H₄³⁺ as an irregular planar cluster, lowest π state: a two-sided bound from Temple's inequality, with the next level bounded by Sturmians

An electron moves around these fixed nuclei, with positions (x, y, z) in bohr:
  1: charge 1 at (−3, −0.6, 0)
  2: charge 1 at (0.6, −1.1, 0)
  3: charge 1 at (−0.5, 1.8, 0)
  4: charge 1 at (2.9, −0.1, 0)
E is the lowest level that is odd in z. In atomic units, without the constant repulsion between the nuclei, H = −∇²/2 + V, where V is the sum over the nuclei of −(charge)/(distance from the nucleus). The lowest such state is χ = z times a positive function, as it has no nodes beyond those that its symmetry forces. Since ∇²χ = 0, ∇²(χf) = χΔf, where Δf = ∇²f + 2∇χ·∇f/χ.
A variational calculation with many Gaussians gives E ≈ −0.9204 (computed). It guides the search, but the proof does not rely on it. The task is to bound E from both sides, without a basis set. Proved bounds are rounded outwards at each step, and the window comes from the printed bounds.

Let E₁ be the next level among states that are odd in z, as the lowest one is. On these states (H − E)(H − E₁) ≥ 0, as no level lies between. For a trial state with mean ⟨H⟩ < E₁ and variance σ² = ⟨H²⟩ − ⟨H⟩², that gives
  ⟨H⟩ − σ²/(E₁ − ⟨H⟩) ≤ E ≤ ⟨H⟩ (Temple's inequality).
E₁ may be replaced by a proved lower bound that is still above ⟨H⟩, but not by a variational estimate, which is too high. So first bound E₁ from below.

Let T = (k² − ∇²)/2. By the Birman–Schwinger principle, H has as many levels below −k²/2 as −kT⁻¹V has eigenvalues above k. For one nucleus of charge Z, that operator's eigenvalues are Z/n, and its eigenfunctions are the Sturmians of shell n, which are hydrogen-like orbitals that all have the exponent k. Keep the shells n ≤ N on each nucleus, and raise its other eigenvalues to Z/(N + 1). In the inner product ⟨f|T|g⟩, that gives
  −kT⁻¹V ≤ C + F,
where the number C is the sum of Z/(N + 1) over the nuclei, and F is the sum of Z(1/n − 1/(N + 1)) times the projection on each shell that is kept. F has finite rank, so its eigenvalues are those of a small matrix of the Sturmians' overlaps. These are polynomials times exponentials, such as (1 + kR) exp(−kR) for two 1s Sturmians a distance R apart. If C plus F's second largest eigenvalue on these states is at most k, then E₁ ≥ −k²/2. Here are the smallest such k, rounded up, as shells are added:
  N | size of the matrix | C | k | F's two largest eigenvalues | −k²/2, rounded down
  2 | 4 | 1.333 | 1.51 | 0.216, 0.171 | −1.141
  3 | 16 | 1.000 | 1.3 | 0.427, 0.297 | −0.845
At k = 1.3, the condition was verified in interval arithmetic, which proves E₁ ≥ −0.845.

Terms that are alike share a coefficient, and are written as sums:
  Σ is over all the nuclei
  Σ_A is over nucleus 1
  Σ_C is over nucleus 3
  Σ_K is over the pair (2, 4), 2.5 apart
  Σ_L is over the pair (2, 3), 3.1 apart
  Σ_M is over the pair (1, 3), 3.5 apart
  Σ_N is over the pair (1, 2), 3.6 apart
  Σ_T is over the triple (2, 3, 4)
  Σ_U is over the triple (1, 2, 3)
Inside a sum, a, b and d are the electron's distances from the first, second and third nucleus. So |∇a| = 1 and Δa = 4/a, and c = ∇a·∇b is the cosine of the angle between the directions to the two nuclei. Also r² = x² + y² + z².

Now take ψ = χP, with P a combination of Slater-like functions, so that Hψ = χ(VP − ΔP/2). The variance is the mean square of Hψ/ψ − ⟨H⟩, the deviation of the local energy. The tables of regions show where that is large, but do not steer the search. Each round scans a fixed list of functions, with exponents and constants sized from the variational calculation, skipping any that are nearly combinations of those in use. Of the candidates that do not raise ⟨H⟩ too far, it keeps the one that gives the least σ². The others shown are sampled afterwards, favouring a low σ² or ⟨H⟩ but leaving out near-ties with the one kept. These rounds are only computed, and the last state is then treated rigorously.

Using the computed E, draw an exponent at random near 0.9√(−2E), and round it. Start with equal orbitals on all the nuclei, P = Σ(exp(−1.3a)).
Then ⟨H⟩ ≈ −0.795 and σ² ≈ 0.22. As ⟨H⟩ is above −0.845, this gives no lower bound yet.

Round 1. The variance comes from these regions:
  region | probability | share of σ² | mean deviation there
  within 1 of nucleus 1 | 2% | 22% | 1.3
  within 1 of nucleus 2 | 3% | 13% | 0.8
  within 1 of nucleus 3 | 2% | 18% | 1.1
  within 1 of nucleus 4 | 2% | 18% | 1.1
  elsewhere | 91% | 29% | −0.11
Some of the candidates have these Laplacians:
  f = Σ_K(b exp(−1.3a)), Δf = Σ_K((4/b − 5.2b/a + 1.69b − 2.6c) exp(−1.3a)).
  f = exp(−1.3√(20 + r²)), Δf = (1.69r²/(20 + r²) + 1.3r²/((20 + r²)√(20 + r²)) − 6.5/√(20 + r²)) exp(−1.3√(20 + r²)).
  f = Σ_C(a² exp(−1.3a)), Δf = Σ_C((10 − 10.4a + 1.69a²) exp(−1.3a)).
  f = Σ_C(a² exp(−2a)), Δf = Σ_C((10 − 16a + 4a²) exp(−2a)).
With the coefficients that minimize σ² for each of the 90 candidates, the results include:
  function | its coefficient | ⟨H⟩ | σ²
  Σ_K(b exp(−1.3a)) | 0.83 | −0.8323 | 0.167
  exp(−1.3√(20 + r²)) | 370 | −0.9028 | 0.0109
  Σ_C(a² exp(−1.3a)) | 1.2 | −0.8290 | 0.0387
  Σ_U((a + b + d) exp(−0.44a − 0.44b − 0.44d)) | 6.4 | −0.8899 | 0.00754
  Σ_C(a² exp(−2a)) | 3.2 | −0.8145 | 0.0965
Keep Σ_U((a + b + d) exp(−0.44a − 0.44b − 0.44d)). Rounded, P = Σ(exp(−1.3a)) + 6 Σ_U((a + b + d) exp(−0.44a − 0.44b − 0.44d)).
Then ⟨H⟩ ≈ −0.890 and σ² ≈ 0.0075. Temple's correction is about 0.0075/0.045 ≈ 0.17.

Round 2. The variance comes from these regions:
  region | probability | share of σ² | mean deviation there
  within 1 of nucleus 1 | 1% | 2% | 0.13
  within 1 of nucleus 2 | 1% | 3% | −0.15
  within 1 of nucleus 3 | 1% | 1% | −0.03
  within 1 of nucleus 4 | under 0.5% | 2% | 0.08
  in between | 96% | 92% | within ±0.005
  over 5 from every nucleus | 1% | under 0.5% | 0.030
Some of the candidates have these Laplacians:
  f = Σ_K(exp(−0.65a − 0.65b)), Δf = Σ_K((−2.6/a − 2.6/b + 0.845(1 + c)) exp(−0.65a − 0.65b)).
  f = Σ_L((b − a) exp(−1.3b)), Δf = Σ_L((−4/a + 4/b − 5.2(b − a)/b + 2.6(c − 1) + 1.69(b − a)) exp(−1.3b)).
  f = Σ_M(exp(−1.3b)/(2 + a)), Δf = Σ_M((−5.2/(b(2 + a)) + 1.69/(2 + a) − 4/(a(2 + a)²) + 2.6c/(2 + a)² + 2/(2 + a)³) exp(−1.3b)).
  f = Σ_K((b² − a²) exp(−4b)), Δf = Σ_K((16a²/b − 32b − 16a² + 16ac + 16b²) exp(−4b)).
With the coefficients that minimize σ² for each of the 89 candidates, the results include:
  function | its coefficient | ⟨H⟩ | σ²
  Σ_K(exp(−0.65a − 0.65b)) | 11 | −0.9047 | 0.00548
  Σ_T(exp(−0.44a − 0.44b − 0.44d)) | 32 | −0.9157 | 0.00203
  Σ_L((b − a) exp(−1.3b)) | no gain (meaning under about 1%)
  Σ_M(exp(−1.3b)/(2 + a)) | no gain
  Σ_K((b² − a²) exp(−4b)) | 0.072 | −0.8903 | 0.00740
Keep Σ_T(exp(−0.44a − 0.44b − 0.44d)). Rounded, P = Σ(exp(−1.3a)) + 6 Σ_U((a + b + d) exp(−0.44a − 0.44b − 0.44d)) + 30 Σ_T(exp(−0.44a − 0.44b − 0.44d)).
Then ⟨H⟩ ≈ −0.915 and σ² ≈ 0.0020. Temple's correction is about 0.0020/0.070 ≈ 0.029.

Round 3. The variance comes from these regions:
  region | probability | share of σ² | mean deviation there
  within 1 of nucleus 1 | under 0.5% | 2% | 0.08
  within 1 of nucleus 2 | 2% | 3% | −0.04
  within 1 of nucleus 3 | 1% | 1% | −0.015
  within 1 of nucleus 4 | under 0.5% | 3% | 0.10
  in between | 96% | 90% | within ±0.0005
  over 5 from every nucleus | 1% | 1% | 0.025
Some of the candidates have these Laplacians:
  f = Σ_L(b² exp(−1.3a)), Δf = Σ_L((10 − 5.2b²/a + 1.69b² − 5.2bc) exp(−1.3a)).
  f = Σ_K((a + b) exp(−0.65a − 0.65b)), Δf = Σ_K((4/a − 2.6(a + b)/a + 4/b − 2.6(a + b)/b − 2.6(1 + c) + 0.845(1 + c)(a + b)) exp(−0.65a − 0.65b)).
  f = Σ_N((a + b)² exp(−0.65a − 0.65b)), Δf = Σ_N((8(a + b)/a − 2.6(a + b)²/a + 8(a + b)/b − 2.6(a + b)²/b + 4(1 + c) − 5.2(1 + c)(a + b) + 0.845(1 + c)(a + b)²) exp(−0.65a − 0.65b)).
  f = x² exp(−1.3√(5 + r²))/(5 + r²), Δf = (2/(5 + r²) − 11.7x²/((5 + r²)√(5 + r²)) − 18x²/(5 + r²)² + 1.69r²x²/(5 + r²)² + 6.5r²x²/((5 + r²)²√(5 + r²)) + 8r²x²/(5 + r²)³) exp(−1.3√(5 + r²)).
With the coefficients that minimize σ² for each of the 88 candidates, the results include:
  function | its coefficient | ⟨H⟩ | σ²
  Σ_L(b² exp(−1.3a)) | 0.12 | −0.9172 | 0.00166
  Σ_K((a + b) exp(−0.65a − 0.65b)) | 1.8 | −0.9185 | 0.00119
  Σ_C(a² exp(−1.3a)) | no gain
  Σ_N((a + b)² exp(−0.65a − 0.65b)) | −0.11 | −0.9156 | 0.00195
  x² exp(−1.3√(5 + r²))/(5 + r²) | no gain
Keep Σ_K((a + b) exp(−0.65a − 0.65b)). Rounded, P = Σ(exp(−1.3a)) + 5 Σ_U((a + b + d) exp(−0.44a − 0.44b − 0.44d)) + 29 Σ_T(exp(−0.44a − 0.44b − 0.44d)) + 1.8 Σ_K((a + b) exp(−0.65a − 0.65b)).
Then ⟨H⟩ ≈ −0.919 and σ² ≈ 0.0012. Temple's correction is about 0.0012/0.074 ≈ 0.016.

Round 4. The variance comes from these regions:
  region | probability | share of σ² | mean deviation there
  within 1 of nucleus 1 | under 0.5% | 4% | 0.09
  within 1 of nucleus 2 | 1% | 5% | −0.06
  within 1 of nucleus 3 | 1% | 2% | −0.04
  within 1 of nucleus 4 | 1% | 3% | 0.07
  in between | 96% | 85% | within ±0.0005
  over 5 from every nucleus | 1% | 1% | 0.027
Some of the candidates have these Laplacians:
  f = Σ_K((a² − b²) exp(−4a)), Δf = Σ_K((−32a + 16b²/a + 16a² − 16b² + 16bc) exp(−4a)).
  f = Σ_M((a + b)² exp(−0.65a − 0.65b)), Δf = Σ_M((8(a + b)/a − 2.6(a + b)²/a + 8(a + b)/b − 2.6(a + b)²/b + 4(1 + c) − 5.2(1 + c)(a + b) + 0.845(1 + c)(a + b)²) exp(−0.65a − 0.65b)).
  f = Σ_A(exp(−2a)), Δf = Σ_A((4 − 8/a) exp(−2a)).
  f = Σ_N(exp(−0.26a − 1.04b)), Δf = Σ_N((−1.04/a − 4.16/b + 0.0676(17 + 8c)) exp(−0.26a − 1.04b)).
  f = Σ_M(a exp(−1.3b)), Δf = Σ_M((4/a − 5.2a/b + 1.69a − 2.6c) exp(−1.3b)).
With the coefficients that minimize σ² for each of the 87 candidates, the results include:
  function | its coefficient | ⟨H⟩ | σ²
  Σ_K((a² − b²) exp(−4a)) | no gain
  Σ_M((a + b)² exp(−0.65a − 0.65b)) | −0.22 | −0.91932 | 8.42×10⁻⁴
  Σ_A(exp(−2a)) | −0.34 | −0.91857 | 0.00115
  Σ_N(exp(−0.26a − 1.04b)) | 3.5 | −0.91910 | 8.63×10⁻⁴
  Σ_M(a exp(−1.3b)) | 0.11 | −0.91863 | 0.00116
Keep Σ_M((a + b)² exp(−0.65a − 0.65b)). Rounded, P = Σ(exp(−1.3a)) + 7 Σ_U((a + b + d) exp(−0.44a − 0.44b − 0.44d)) + 30 Σ_T(exp(−0.44a − 0.44b − 0.44d)) + 2 Σ_K((a + b) exp(−0.65a − 0.65b)) − 0.2 Σ_M((a + b)² exp(−0.65a − 0.65b)).
Then ⟨H⟩ ≈ −0.919 and σ² ≈ 8.5×10⁻⁴. Temple's correction is about 8.5×10⁻⁴/0.074 ≈ 0.011.

Round 5. The variance comes from these regions:
  region | probability | share of σ² | mean deviation there
  within 1 of nucleus 1 | under 0.5% | 5% | 0.09
  within 1 of nucleus 2 | 2% | 10% | −0.07
  within 1 of nucleus 3 | 1% | 1% | −0.039
  within 1 of nucleus 4 | under 0.5% | 2% | 0.04
  in between | 96% | 81% | 0.001
  over 5 from every nucleus | 1% | 1% | 0.002
Some of the candidates have these Laplacians:
  f = Σ_A(a² exp(−1.3a)), Δf = Σ_A((10 − 10.4a + 1.69a²) exp(−1.3a)).
  f = Σ_L(exp(−1.3b)/(5 + a)), Δf = Σ_L((−5.2/(b(5 + a)) + 1.69/(5 + a) − 4/(a(5 + a)²) + 2.6c/(5 + a)² + 2/(5 + a)³) exp(−1.3b)).
  f = Σ_C(a exp(−1.3a)), Δf = Σ_C((4/a − 7.8 + 1.69a) exp(−1.3a)).
With the coefficients that minimize σ² for each of the 86 candidates, the results include:
  function | its coefficient | ⟨H⟩ | σ²
  Σ_L(b² exp(−1.3a)) | 0.080 | −0.91951 | 6.89×10⁻⁴
  Σ_A(a² exp(−1.3a)) | no gain
  Σ_N(exp(−0.26a − 1.04b)) | 3.1 | −0.91954 | 5.92×10⁻⁴
  Σ_L(exp(−1.3b)/(5 + a)) | 3.0 | −0.91941 | 8.14×10⁻⁴
  Σ_M(a exp(−1.3b)) | 0.14 | −0.91949 | 7.91×10⁻⁴
  Σ_K(b exp(−1.3a)) | 0.42 | −0.91959 | 6.26×10⁻⁴
  Σ_C(a exp(−1.3a)) | 0.64 | −0.91960 | 7.44×10⁻⁴
Keep Σ_N(exp(−0.26a − 1.04b)). Rounded, P = Σ(exp(−1.3a)) + 8 Σ_U((a + b + d) exp(−0.44a − 0.44b − 0.44d)) + 34 Σ_T(exp(−0.44a − 0.44b − 0.44d)) + 2.4 Σ_K((a + b) exp(−0.65a − 0.65b)) − 0.23 Σ_M((a + b)² exp(−0.65a − 0.65b)) + 3 Σ_N(exp(−0.26a − 1.04b)).
Then ⟨H⟩ ≈ −0.9195 and σ² ≈ 6.0×10⁻⁴. Temple's correction is about 6.0×10⁻⁴/0.075 ≈ 0.0080.
One more round still finds a gain, but only five rounds were planned, so stop here.

For the last state kept, integration with interval arithmetic on boxes, with separate bounds at the nuclei and far away, gives −0.91981 ≤ ⟨H⟩ ≤ −0.91919 and σ² ≤ 6.11×10⁻⁴. Temple's correction is at most 6.11×10⁻⁴/0.0741 ≤ 0.00825, which proves −0.92806 ≤ E ≤ −0.91919, a window of 0.0089.